Extended Bose–Hubbard model on the hexagonal diamond lattice at fixed chemical potential: moment bootstrap

Each site of the infinite hexagonal diamond lattice (puckered honeycomb layers, joined by axial bonds) holds any number of bosons, n = b†b. A site has 3 layer bonds and 1 axial bond.
H = −Σ_layer (b_i†b_j + h.c.) − Σ_axial (b_i†b_j + h.c.) + ¼ Σ_layer n_i n_j + ¼ Σ_axial n_i n_j + (3/2) Σ n_i(n_i − 1) + Σ n_i.
Bound e, the lowest energy per site over all particle numbers.

Bounds and proved ranges are rounded outwards (lower ends down, upper ends up). Gaps come from the rounded bounds.

For a first lower bound, dropping (b_i − b_j)†(b_i − b_j) ≥ 0 and n_i n_j ≥ 0 from every bond leaves (3/2)n(n − 1) − 3n on each site. For n = 0, 1, 2, … this convex function starts 0, −3, −3, 0, so e ≥ −3.

Trial states give the upper bounds −1.344 from a mean-field product with ⟨n⟩ = 0.88 and |⟨b⟩| = 0.91; −1.366 from a product of clusters of 4 sites.

The bootstrap works with the moments of a large periodic lattice's ground state, which stays a ground state when averaged over the space group, complex conjugation and the global phase. Let 1 be a neighbour of site 0 across a layer bond and 2 be a neighbour across an axial bond, and average over the choices. Then
e = ⟨n⟩ + (3/2)⟨b†²b²⟩ − 3⟨b₀†b₁⟩ − ⟨b₀†b₂⟩ + (3/8)⟨n₀n₁⟩ + (1/8)⟨n₀n₂⟩.
Minimizing this under constraints that the ground state obeys gives a lower bound. For any operators O, the matrix ⟨O†O′⟩ is positive (positivity), and ⟨[H, O]⟩ = 0 (stationarity). As no O can lower the energy, the matrix G(O, O′) = ½⟨O†[H, O′] + O′†[H, O]⟩ is positive too (stability). For example,
G(b, b) = −⟨n⟩ − 3⟨b†²b²⟩ + 3⟨b₀†b₁⟩ + ⟨b₀†b₂⟩ − ¾⟨n₀n₁⟩ − ¼⟨n₀n₂⟩
G(b†, b†) = 1 + 8⟨n⟩ + 3⟨b†²b²⟩ − 3⟨b₀†b₁⟩ − ⟨b₀†b₂⟩ + ¾⟨n₀n₁⟩ + ¼⟨n₀n₂⟩
G(n, n) = 3⟨b₀†b₁⟩ + ⟨b₀†b₂⟩
G(b², b²) = −5⟨b†²b²⟩ − 6⟨b†³b³⟩ + 6⟨b₀†²b₀b₁⟩ + 2⟨b₀†²b₀b₂⟩ − (3/2)⟨b₀†²b₁†b₀²b₁⟩ − ½⟨b₀†²b₂†b₀²b₂⟩
G(b†b², b†b²) = −4⟨b†²b²⟩ − 10⟨b†³b³⟩ − 3⟨b†⁴b⁴⟩ + 6⟨b₀†²b₀b₁⟩ + 2⟨b₀†²b₀b₂⟩ − ¾⟨b₀†²b₁†b₀²b₁⟩ − ¼⟨b₀†²b₂†b₀²b₂⟩ + 3⟨b₀†³b₀²b₁⟩ + ⟨b₀†³b₀²b₂⟩ − ¾⟨b₀†³b₁†b₀³b₁⟩ − ¼⟨b₀†³b₂†b₀³b₂⟩
G(b†², b†²) = 10 + 60⟨n⟩ + 41⟨b†²b²⟩ + 6⟨b†³b³⟩ − 12⟨b₀†b₁⟩ − 4⟨b₀†b₂⟩ + 6⟨n₀n₁⟩ + 2⟨n₀n₂⟩ − 6⟨b₀†²b₀b₁⟩ − 2⟨b₀†²b₀b₂⟩ + (3/2)⟨b₀†²b₁†b₀²b₁⟩ + ½⟨b₀†²b₂†b₀²b₂⟩
G(b, b†b²) = −4⟨b†²b²⟩ − 3⟨b†³b³⟩ + 3⟨b₀†²b₀b₁⟩ + ⟨b₀†²b₀b₂⟩ − ¾⟨b₀†²b₁†b₀²b₁⟩ − ¼⟨b₀†²b₂†b₀²b₂⟩

The first rung is positivity for the operators 1, b₀², b₀³, and b, b† and n on site 0 and its 4 neighbours. Later rungs add stationarity and stability, which grow with the moments in use, and these groups of operators with their adjoints (not counting any that the first rung has):
hops (8 operators): b_i†b_j, n_j on bonds at site 0
far (24 operators): b within two steps
two-step (36 operators): b_i†b_k for two-step paths that contain site 0
cubics (42 operators): b_i, n_i b_i, n_i b_j, b_i†b_j² on the hops' bonds
pairs (17 operators): b_i², b_i b_j there
quartics (25 operators): b_i†²b_i², b_i†²b_i b_j, n_i n_j there
integers: ⟨O†(n₀ − m)(n₀ − m − 1)O′⟩ is positive, for m = 0…3 and O of degree 2 or less
Each dual certificate is checked in interval arithmetic. Its residual is controlled by a priori bounds ⟨b†ᵏbᵏ⟩ ≤ 2.0, 2.7, 4.8, 9.2, … for k = 1, 2, …, which follow from G(bᵏ, bᵏ) ≥ 0.

Each row keeps the earlier constraints. Where there was a choice, the first column shows the gap that each candidate would leave, and the best was taken. Gaps to −1.366 are relative to the size of the best trial state's hopping energy, which is 3.36.
gap if added | added | moments | largest matrix | e ≥ | gap | seconds (other candidates excluded)
– | first rung | 11 | 6 | −2.532 | 35% | 0.02
– | stationarity and stability | 34 | 6 | −2.532 | 35% | 0.02
hops 8.9%, far 35%, two-step 15%, cubics 11%, pairs 35%, quartics 34%, integers 34% | hops | 113 | 14 | −1.664 | 8.9% | 0.04
far 8.9%, two-step 6.5%, cubics 6.9%, pairs 8.2%, quartics 7.0%, integers 8.9% | two-step | 168 | 50 | −1.583 | 6.5% | 0.08
far 5.9%, cubics 5.1%, pairs 5.7%, quartics 4.6%, integers 6.5% | quartics | 342 | 75 | −1.520 | 4.6% | 0.2
far 3.9%, cubics 4.3%, pairs 4.5%, integers 4.6% | far | 416 | 75 | −1.498 | 3.9% | 0.3
cubics 3.1%, pairs 3.9%, integers 3.9% | cubics | 1130 | 75 | −1.470 | 3.1% | 2
pairs 3.1%, integers 3.1% | pairs | 1130 | 75 | −1.469 | 3.1% | 3
– | integers | 1141 | 75 | −1.468 | 3.0% | 3
The last rung has 87 stationarity equations. Its gap is 5.6% without stability, 4.7% without two-step, 4.2% without far, 3.9% without cubics, 3.6% without hops, 3.5% without quartics, 3.1% without stationarity, 3.1% without integers and 3.1% without pairs.

Some optimal moments of the first and last rungs follow. They are uncertified, and quantities at an optimum use their unrounded values. Extremizing a moment on the last rung, with the energy held below the best trial state's, proves a range for it. A dash marks a first-rung moment that isn't in e.
moment | first rung | last rung | proved range
⟨n⟩ | 1.13 | 0.91 | 0.80 to 0.98
⟨b†²b²⟩ | 0.14 | 0.49 | 0.35 to 0.57
⟨b₀†b₁⟩ | 1.13 | 0.87 | 0.74 to 0.92
⟨b₀†b₂⟩ | 1.13 | 0.87 | 0.69 to 0.93
⟨n₀n₁⟩ | 1.27 | 0.75 | 0.55 to 0.86
⟨b†³b³⟩ | – | 0.16 | 0.06 to 0.21
At the last optimum, G(b, b†b²)² ≤ G(b, b) G(b†b², b†b²) reads 0.435² ≤ 0.360 × 1.54. The density is strictly between 0 and 1, which excludes a Mott insulator of integer filling. Maximizing e under the same constraints, with no trial state, gives e ≤ −0.050. In all, −1.468 ≤ e ≤ −1.366. Fitted to the last rung's moments, the operator A ≈ b₀ + 0.31n₀b₀ − 0.33 Σ_layer b_j − 0.33 Σ_axial b_j + 0.018n₀ Σ_layer b_j + 0.018n₀ Σ_axial b_j + 0.021 Σ_layer n_j b_j + 0.021 Σ_axial n_j b_j has ⟨A†A⟩ = 0.00080 before rounding, against 0.91 for its first term alone, so its square is a nearly tight constraint.

With stationarity, stability, hops, two-step and quartics added, at other chemical potentials:
coefficient of Σ n | e ≥ | trial state's e | ⟨n⟩
5/2 | −0.446 | −0.353 | 0.28 to 0.62
7/4 | −0.91 | −0.78 | 0.45 to 0.83
1/4 | −2.29 | −2.10 | 0.83 to 1.24
−1/2 | −3.20 | −2.99 | 1.03 to 1.44